BN¹¹⁺ at a bond length of 0.5, 4fδ state: a lower bound for an excited state, by cutting at its nodes

An electron moves around two fixed nuclei on the z axis: A, of charge 7, at z = −0.25, and B, of charge 5, at z = 0.25. Its distances are a from A and b from B. In atomic units, without the constant Coulomb energy between A and B,
  H = −∇²/2 + V, with V = −7/a − 5/b.
Use the prolate spheroidal coordinates λ = 2(a + b) and μ = 2(a − b), and let p = λ² − μ², so that λ ≥ 1, −1 ≤ μ ≤ 1 and V = 8μ/p − 48λ/p. The eigenfunctions with angular momentum 2 about the axis can be taken to be (x + iy)² times a function of λ times a function of μ. E is the energy of the one with no nodes in λ and one node in μ, named here by its united-atom limit. Numerically, E ≈ −4.49352 (computed). The task is to prove E ≥ −4.496 without a basis set.

With the factor (x + iy)² taken out, 0.125p(H + 4.496) acts as the sum of
  L = −(λ² − 1)∂²/∂λ² − 6λ∂/∂λ + 0.562λ² − 6λ and
  M = −(1 − μ²)∂²/∂μ² + 6μ∂/∂μ + μ − 0.562μ².
Let F be L's eigenvalue with no nodes, and G be M's with one node. If −4.496 is replaced by a higher energy, F + G falls, because p > 0, and it vanishes at E. So the claim is that F + G ≥ 0. Numerically F ≈ −5.80461 and G ≈ 5.81257, so the two lower bounds can afford to lose 0.00796 between them.

To bound an eigenvalue with n nodes, cut the range at any n points. Vanishing there is n conditions, so by the min–max principle the eigenvalue is at least the lowest of the pieces' own lowest eigenvalues, for functions that vanish at the cuts. Nothing is lost if the cuts are at the true nodes. By Barta's inequality, a piece's lowest eigenvalue is at least the infimum of w = Lφ/φ, or Mφ/φ, for any smooth φ that is positive inside it. Take φ to be exp(−S) times a factor that vanishes at the cuts, with separate coefficients in S on each piece. Each round works on one variable, and first tries moving its cuts, if any are free to move. If there are none, or that wins back too little of the loss, it adds a term instead. The terms to try are drawn at random from a short list, with some constants sized from the computed mean of λ. They are judged by the total over the pieces, since moving the cuts can share out a gain. Optimized values are only computed. The losses come from the printed numbers, as does the final percentage, which is rounded up.

λ needs no cut.
On λ ≥ 1, with φ = exp(−αλ),
  w = −α²(λ² − 1) + (6α − 6)λ + 0.562λ².
The best choice is α ≈ 0.570, for which inf w ≈ −6.69.

First cut μ at the node of the united atom's spherical harmonic, μ = 0.
On −1 ≤ μ ≤ 0, with φ = −μ exp(−αμ),
  w = 2α(1 − μ²)/μ + 6 − α²(1 − μ²) + (1 − 6α)μ − 0.562μ².
The best choice is α ≈ 0.000, for which inf w ≈ 4.44.
On 0 ≤ μ ≤ 1, with φ = μ exp(−αμ),
  w = 2α(1 − μ²)/μ + 6 − α²(1 − μ²) + (1 − 6α)μ − 0.562μ².
The best choice is α ≈ 0.0186, for which inf w ≈ 6.33.

Round 1. The bounds lose 0.89 on F and 1.4 on G, so work on G. The lowest piece is −1 ≤ μ ≤ 0. A piece's level rises as it shrinks, so adjust the cut numerically, towards equal bounds. Rounded, the new cut is at μ = −0.042, and inf w on the pieces is 5.46 and 5.44.

Round 2. The bounds lose 0.89 on F and 0.37 on G, so work on F. The best S is about 0.57λ, for which w is −2.63, −5.28, −6.52, 13.63 and 150.63 at λ = 1.3, 3, 6.3, 14.7 and 31.2. Try another term in S:
  term | inf w
  λ² | not tried, as it would send w to −∞ for large λ
  1/(5 + λ) | −5.896
  λ³ | not tried, as it would send w to −∞ for large λ
  ln(1 + λ) | −5.918
  1/(1 + λ) | −6.061
Keep 1/(5 + λ), so that S = αλ + β/(5 + λ).

Round 3. The bounds lose 0.091 on F and 0.37 on G, so work on G. An attempt to move the cut gains little. The piece whose bound is furthest below its own computed level is −0.042 ≤ μ ≤ 1, where the best S is about 0.1263μ, for which w is 6.00, 5.97, 5.85, 5.72 and 5.54 at μ = 0, 0.2, 0.5, 0.7 and 0.9. Try another term in S:
  term | inf w on each piece
  1/(2 + μ) | 5.778, 5.802
  μ³ | 5.772, 5.779
  μ⁶ | 5.702, 5.699
Keep 1/(2 + μ), which has the highest total, so that S = αμ + β/(2 + μ).

Round 4. The bounds lose 0.091 on F and 0.035 on G, so work on F. The best S is about 0.72473λ + 16.3/(5 + λ), for which w is −4.379, −5.739, −5.844, −5.881 and 0.506 at λ = 1.3, 3, 6.3, 14.7 and 31.2. Try another term in S:
  term | inf w
  λ² | not tried, as it would send w to −∞ for large λ
  1/λ | −5.8356
  1/(1 + λ) | −5.8141
  ln(λ) | −5.8125
Keep ln(λ), so that S = αλ + β/(5 + λ) + γ ln(λ).

Round 5. The bounds lose 0.0079 on F and 0.035 on G, so work on G. The lowest piece is −1 ≤ μ ≤ −0.042. A piece's level rises as it shrinks, so adjust the cut numerically, towards equal bounds. Rounded, the new cut is at μ = −0.043, and inf w on the pieces is 5.7931 and 5.7902.

Round 6. The bounds lose 0.0079 on F and 0.022 on G, so work on G. An attempt to move the cut gains little. The piece whose bound is furthest below its own computed level is −1 ≤ μ ≤ −0.043, where the best S is about 0.09607μ − 0.127/(2 + μ), for which w is 6.046, 5.797, 5.807, 5.849 and 5.887 at μ = −1, −0.7, −0.5, −0.3 and −0.1. Try another term in S:
  term | inf w on each piece
  μ⁴ | 5.8159, 5.8056
  ln(1 + μ²) | 5.8157, 5.8060
  μ² | 5.8177, 5.8078
  1/(2 − μ) | 5.8162, 5.8058
Keep μ², which has the highest total, so that S = αμ + β/(2 + μ) + γμ².

Round 7. The bounds lose 0.0079 on F and 0.0048 on G, so work on F. The best S is about 0.739746λ + 4.642/(5 + λ) − 0.6732 ln(λ), for which w is −5.7388, −5.7966, −5.8080, −5.7150 and −2.1025 at λ = 1.3, 3, 6.3, 14.7 and 31.2. Try another term in S:
  term | inf w
  ln(5 + λ) | −5.80981
  1/λ | −5.80493
  λ² | not tried, as it would send w to −∞ for large λ
  1/(1 + λ) | −5.80800
  ln(1 + λ) | −5.81236
Keep 1/λ, so that S = αλ + β/(5 + λ) + γ ln(λ) + δ/λ.

The bounds are now about −5.80493 and 5.80778, whose sum is safely positive. So it is enough to prove F ≥ −5.806 and G ≥ 5.806. On each piece, try subsets of the terms, and keep the fewest that leave room for rounding. Round their coefficients one at a time, optimizing the rest again. With these rounded coefficients, each piece's inequality is one for a polynomial on an interval, and is proved by Bernstein subdivision:
  λ ≥ 1: φ = exp(−S) with S = 0.7489λ − 0.993 ln(λ) − 0.2/λ gives w ≥ −5.806
  −1 ≤ μ ≤ −0.043: φ = (−0.043 − μ) exp(−S) with S = 0.126μ − 0.03μ² gives w ≥ 5.806
  −0.043 ≤ μ ≤ 1: φ = (0.043 + μ) exp(−S) with S = 0.127μ − 0.0315μ² gives w ≥ 5.806
Hence F + G ≥ 0, and E ≥ −4.496, which is within 0.056% of the computed E.